Is there a complete gap above band 1 of a hexagonal lattice with space group P3m1?

An atom in the infinite continuum has H = −∇² + V with

V = 0.4 cos z − 0.2 [sin(x + z) − sin(y − z) − sin(x − y − z)].

The coordinates are the phases bᵢ·r of the cell's reciprocal basis, so ∇² = ∂x² + ∂x∂y + ∂y² + 0.5∂z², with energies in units of ħ²b₁²/2m. Reciprocal vectors G = (h, j, l) have integer entries, and |G|² = h² + hj + j² + 0.5l². Bound Δ = min E₂(k) − max E₁(k), over the whole Brillouin zone of the primitive cell. Γ is the point k = 0.

Bounds are rounded outwards (lower ones down, upper ones up), and squared distances are rounded up. Percentages and bounds on Δ come from the printed numbers, unless marked “before rounding” or “by slope”.

Term by term V ≥ −(0.4×1 + 0.2×3) = −1, and subdividing the cell proves V ≥ v = −0.968. Treated as separate oscillators (uncertified), the wells give Δ ≈ 0.12.

well at (in units of π) | per primitive cell | V | curvatures κ | quanta √(2κ) | lowest level
(4/3, 2/3, 1.10) | 1 | −0.967 | 0.294, 0.294, 0.484 | 0.767, 0.767, 0.984 | 0.292
(0, 0, 0.69) | 1 | −0.721 | 0.250, 0.250, 0.361 | 0.707, 0.707, 0.850 | 0.411
(2/3, 4/3, 1.62) | 1 | −0.323 | 0.162, 0.236, 0.236 | 0.569, 0.687, 0.687 | 0.649

Symmetry and time reversal leave 1/12 of the zone, a polyhedron with corners A = (0, 0, 1/2), A′ = (0, 0, −1/2), L = (1/2, 0, 1/2), L′ = (1/2, 0, −1/2), H = (1/3, 1/3, 1/2) and H′ = (1/3, 1/3, −1/2), where |k|² ≤ 11/24. Plane waves up to a cutoff give upper bounds. On the rest H(k) ≥ d(G) = (|G| − |k|max)² − 0.968. If every d exceeds 0.5, subtracting Σ V|G⟩⟨G|V/(d − 0.5) over them (Schur) gives a lower matrix, whose levels below 0.5 are lower bounds at every k. Where a coarse search puts the edges, the two matrices give:

G² up to | waves | least d | E₁ at H | E₂ at M = (1/2, 0, 0)
2 | 23 | (√3 − 0.677)² − 0.968 ≈ 0.1 | ≤ 0.1110, no lower bound | ≤ 0.1332, no lower bound
4.5 | 73 | (√5 − 0.677)² − 0.968 ≈ 1.5 | [0.0727, 0.0808] | [0.1211, 0.1239]
7.5 | 157 | (√8 − 0.677)² − 0.968 ≈ 3.7 | [0.077795, 0.077861] | [0.123103, 0.123114]

With 157 waves, the symmetry points and corners show that Δ ≤ 0.1232 − 0.0777 = 0.0455:

k | levels for V = 0 | E₁ | E₂
Γ | 0, 1/2 (×2) | [−0.1735, −0.1734] | [0.3958, 0.3959]
A | 1/8 (×2) | [−0.1525, −0.1524] | [0.2263, 0.2265]
M = (1/2, 0, 0) | 1/4 (×2) | [0.0177, 0.0178] | [0.1231, 0.1232]
K = (1/3, 1/3, 0) | 1/3 (×3) | [0.0672, 0.0673] | [0.1563, 0.1565]
L | 3/8 (×4) | [0.0311, 0.0313] | [0.1512, 0.1514]
H | 11/24 (×6) | [0.0777, 0.0779] | [0.1752, 0.1753]

In between, use that H(k) − |k|² is affine in k. Cut the domain into eight cells and freeze the lowest state of each centre. Its energy is at least E₁ and convex in k, so the corners prove E₁ ≤ 0.2134:

corners (worst 6 cells) | top Ritz value there
(1/6, 1/6, 0), L, L′, H′ | −0.0552, 0.2134, 0.1225, 0.1962
A, A′, L′, H′ | 0.0768, −0.1100, 0.1194, 0.1993
(1/6, 1/6, 0), (5/12, 1/6, 0), (1/3, 1/3, 0), H′ | −0.0448, 0.0599, 0.1043, 0.1822
(1/6, 1/6, 0), (5/12, 1/6, 0), H, (1/3, 1/3, 0) | −0.0449, 0.0597, 0.1820, 0.1044
(1/4, 0, 0), L, L′, (1/6, 1/6, 0) | −0.1088, 0.1751, 0.1761, −0.0891
A, L, H, (1/6, 1/6, 0) | −0.1251, 0.0867, 0.1634, −0.0252

For E₂, cut the domain afresh, and in each cell add to the lower matrix a large multiple of the projector on the centre's lowest state. That has rank one, so the least eigenvalue μ is still at most E₂. For any point c, μ − |k − c|² is concave in k, so its least value at the corners bounds the whole cell. With rounded entries this gives E₂ ≥ −0.0114:

corners (worst 6 cells) | μ there | c | squared distance to c | least difference
(1/4, 0, 0), L, L′, (1/6, 1/6, 0) | 0.3404, 0.1270, 0.1038, 0.3289 | (0.5, 0, −0.02) | 0.0627, 0.1352, 0.1152, 0.0836 | −0.0114
(1/6, 1/6, 0), L, L′, H′ | 0.3072, 0.1421, 0.1234, 0.1477 | (0.44, 0.12, −0.02) | 0.0644, 0.1460, 0.1260, 0.1494 | −0.0039
(1/6, 1/6, 0), L, H, H′ | 0.3124, 0.1393, 0.1519, 0.1513 | (0.42, 0.16, 0.01) | 0.0626, 0.1393, 0.1426, 0.1526 | −0.0013
A, A′, (1/4, 0, 0), (1/6, 1/6, 0) | 0.1458, 0.1459, 0.3435, 0.3305 | (0, 0, 0) | 0.1250, 0.1250, 0.0625, 0.0834 | 0.0208
(1/4, 0, 0), A′, L′, (1/6, 1/6, 0) | 0.3383, 0.1945, 0.0990, 0.3263 | (0.35, 0, −0.5) | 0.1350, 0.1225, 0.0225, 0.1559 | 0.0720
(1/6, 1/6, 0), A′, L′, H′ | 0.3153, 0.2174, 0.1072, 0.1366 | (0.31, 0.11, −0.5) | 0.1407, 0.1423, 0.0273, 0.0557 | 0.0751

Conversely, E₁ ≥ 0.077795 at H′ and E₂ ≤ 0.123114 at M = (1/2, 0, 0), so Δ ≤ 0.045319. The slack is the distance to that, as a share of its size. Now bisect the worst cell repeatedly, each half keeping its parent's bound if that is better. Here the corner values and distances aren't rounded. For comparison, the last column uses only that √(E + 0.968) has slope at most 1 in k, with at least as many cells.

cells | max E₁ ≤ | min E₂ ≥ | Δ ≥ | slack | time | Δ ≥, by slope
3 + 3 | 0.3706 | −0.0915 | −0.4621 | 1120% | 0.1 s | −2.0843
8 + 8 | 0.2134 | −0.0099 | −0.2233 | 593% | 0.5 s | −1.6223
40 + 40 | 0.1311 | 0.0965 | −0.0346 | 176% | 2.8 s | −0.7636
200 + 200 | 0.0831 | 0.1206 | 0.0375 | 17% | 15 s | −0.3418
800 + 800 | 0.077868 | 0.123102 | 0.045234 | 0.19% | 56 s | −0.1517

So 0.045234 ≤ Δ ≤ 0.045319, and the gap is complete. Before rounding, the cutoff's uncertainty in the two levels behind the upper bound makes up 90% of this interval. Discarding the cells whose bounds rule them out puts the maximum within 0.2 of H′ and the minimum within 0.23 of M = (1/2, 0, 0), up to symmetry, so the gap is indirect. The oscillator estimate is about 2.6 to 2.7 times the gap.

The same proof at other depths gives:

V scaled by | max E₁ | min E₂ | Δ
0.25 | [0.3791, 0.3812] | [0.1694, 0.1696] | [−0.2118, −0.2095]
0.5 | [0.2878, 0.2905] | [0.2023, 0.2024] | [−0.0882, −0.0854]
0.75 | [0.1874, 0.1912] | [0.1751, 0.1770] | [−0.0161, −0.0104]
1 | [0.077795, 0.077868] | [0.123102, 0.123114] | [0.045234, 0.045319]

The gap opens between 0.75 and 1 times this depth.